A sum of squares for eight Pauli strings on three qubits

Each site has a spin ½ with Pauli matrices X, Y, Z, and a string is a product of these. Enclose the lowest eigenvalue E₀ of
  (a) H = −2X₁ + 2Z₂ − Z₂X₃ − 2Y₂X₃ − X₂Y₃ − 2Z₂Y₃ − 2X₁X₂X₃ + Z₁X₂X₃
  (b) H = −3X₁ + 3Z₂ + 3Z₂X₃ + 2Y₂X₃ + 4X₂Y₃ − Z₂Y₃ − 4X₁X₂X₃ + Z₁X₂X₃

Bounds are rounded outwards (lower ones down, upper ones up). Unless stated otherwise, percentages come from the rounded numbers as printed.

(a) Giving each term its own lowest eigenvalue, E₀ ≥ −13. The aim is to write the energy as a constant plus squares A†A, whose means cannot be negative. In A†A, two strings with real coefficients leave a cross term only if they commute, and a relative factor i reverses that. Take
  A₁ = 4 + 2Z₂ − 2Y₂X₃ − X₂Y₃ − 2X₁X₂X₃ + Z₁X₂X₃ − iX₁Y₂
    A₁†A₁ = 31 + 16Z₂ − 16Y₂X₃ − 8X₂Y₃ − 16X₁X₂X₃ + 8Z₁X₂X₃ − 4X₁X₂ + 4Z₂Z₃ − 2X₁Z₂Y₃ − 4Z₂X₃
  A₂ = 3Z₂ − 3X₁X₂X₃ − 10X₃ + 10iZ₂Z₃ − 3iZ₂Y₃
    A₂†A₂ = 227 − 60Z₂X₃ + 60X₁X₂ − 200Z₂Y₃ − 60Z₂Z₃
  A₃ = 3X₁X₂X₃ − 4X₂X₃ + Y₂Z₃
    A₃² = 26 − 24X₁ + 6X₁Z₂Y₃ − 8Z₂Y₃
Let W = 15A₁†A₁ + A₂†A₂ + 5A₃², and compare it with the energy term by term:
operator | coefficient in W | in 120H
X₁ | 5·(−24) = −120 | −240
Z₂ | 15·16 = 240 | 240
Z₂X₃ | 15·(−4) − 60 = −120 | −120
Y₂X₃ | 15·(−16) = −240 | −240
X₂Y₃ | 15·(−8) = −120 | −120
Z₂Y₃ | −200 + 5·(−8) = −240 | −240
X₁X₂X₃ | 15·(−16) = −240 | −240
Z₁X₂X₃ | 15·8 = 120 | 120
X₁X₂ | 15·(−4) + 60 = 0 | 0
Z₂Z₃ | 15·4 − 60 = 0 | 0
X₁Z₂Y₃ | 15·(−2) + 5·6 = 0 | 0
1 | 15·31 + 227 + 5·26 = 822 | 0
So 120H = W − 822 − 120X₁. As ⟨W⟩ ≥ 0 and no string's mean exceeds 1 in size, E₀ ≥ (−822 − 120)/120 = −7.85.

For an upper bound, take the state (unnormalized, with Z = 1 on ↑):
  (2 − 3i)|↑↑↑⟩ + (1 + i)|↑↑↓⟩ + (−2 + 5i)|↑↓↑⟩ + 7|↑↓↓⟩ + (3 − 3i)|↓↑↑⟩ + (1 + 2i)|↓↑↓⟩ + (−2 + 5i)|↓↓↑⟩ + 7|↓↓↓⟩ on sites 1, 2 and 3, with ⟨X₁⟩ = 96/97, ⟨Z₂⟩ = −59/97, ⟨X₂Y₃⟩ = 26/97, ⟨Y₂X₃⟩ = 58/97, ⟨Z₂X₃⟩ = 24/97, ⟨Z₂Y₃⟩ = 84/97, ⟨X₁X₂X₃⟩ = 46/97, ⟨Z₁X₂X₃⟩ = −12/97
This gives ⟨H⟩ = −2·(96/97) + 2·(−59/97) − 24/97 − 2·(58/97) − 26/97 − 2·(84/97) − 2·(46/97) − 12/97 = −748/97 ≤ −7.7113.

Hence −7.85 ≤ E₀ ≤ −7.7113, a gap of 1.8% of the trial energy's depth below the spectrum's mean (at 0). Numerically (uncertified) E₀ ≈ −7.7434, so the lower bound has 77% of the slack. Of the unrounded lower bound's slack in the ground state, in shares rounded to add up, the squares in turn hold 37%, 31%, 18%, and the leftover terms 14%.

(b) Term by term, E₀ ≥ −21. Take
  A₁ = (2 + 6i)Z₂Y₃ − 9Y₂ − 6iX₂ − 4iX₁Z₂X₃ + iZ₁Z₂X₃
    A₁†A₁ = 174 + 108X₂Y₃ + 24Y₂Y₃ − 16X₁Z₃ + 4Z₁Z₃ + 108Z₂ − 72X₁X₂X₃ + 18Z₁X₂X₃
  A₂ = 6X₃ − 4iX₁X₂Z₃ + iZ₁X₂Z₃ − 9X₁X₃
    A₂†A₂ = 134 − 48X₁X₂Y₃ + 12Z₁X₂Y₃ − 108X₁ + 72X₂Y₃
  A₃ = 6 + 9Z₂X₃ − 3Z₂Y₃ − 4iX₂ − 4iX₁Y₂ + iZ₁Y₂ − 2iY₂Z₃
    A₃†A₃ = 163 + 108Z₂X₃ − 36Z₂Y₃ + 72Y₂X₃ − 72X₁X₂X₃ + 18Z₁X₂X₃ − 24Y₂Y₃ + 24X₁X₂Y₃ − 6Z₁X₂Y₃ + 16X₁Z₃ − 4Z₁Z₃
Let W = 2A₁†A₁ + A₂†A₂ + 2A₃†A₃:
operator | in W | in 72H
X₁ | −108 | −216
Z₂ | 2·108 = 216 | 216
Z₂X₃ | 2·108 = 216 | 216
Y₂X₃ | 2·72 = 144 | 144
X₂Y₃ | 2·108 + 72 = 288 | 288
Z₂Y₃ | 2·(−36) = −72 | −72
X₁X₂X₃ | 2·(−72) + 2·(−72) = −288 | −288
Z₁X₂X₃ | 2·18 + 2·18 = 72 | 72
Y₂Y₃ | 2·24 + 2·(−24) = 0 | 0
X₁Z₃ | 2·(−16) + 2·16 = 0 | 0
Z₁Z₃ | 2·4 + 2·(−4) = 0 | 0
X₁X₂Y₃ | −48 + 2·24 = 0 | 0
Z₁X₂Y₃ | 12 + 2·(−6) = 0 | 0
1 | 2·174 + 134 + 2·163 = 808 | 0
So 72H = W − 808 − 108X₁. Thus E₀ ≥ (−808 − 108)/72 = −229/18 ≥ −12.7223.

For an upper bound, take these blocks side by side:
  |↑⟩ + |↓⟩ on site 1, with ⟨X₁⟩ = 1, ⟨Z₁⟩ = 0
  (2 + 4i)|↑↑⟩ + (1 − i)|↑↓⟩ + (4 + i)|↓↑⟩ + 7|↓↓⟩ on sites 2 and 3, with ⟨Z₂⟩ = −1/2, ⟨X₂X₃⟩ = 17/44, ⟨X₂Y₃⟩ = −3/4, ⟨Y₂X₃⟩ = −23/44, ⟨Z₂X₃⟩ = −15/22, ⟨Z₂Y₃⟩ = 1/44
A term's mean is the product of its parts' means in the blocks. This gives ⟨H⟩ = −3 + 3·(−1/2) + 3·(−15/22) + 2·(−23/44) + 4·(−3/4) − 1/44 − 4·(17/44) = −535/44 ≤ −12.1590.

Hence −12.7223 ≤ E₀ ≤ −12.1590, a gap of 4.6% of the trial energy's depth below the spectrum's mean (at 0). Numerically E₀ ≈ −12.2501, so the lower bound has 84% of the slack. The squares hold 29%, 27%, 43%, and the leftover terms 1%.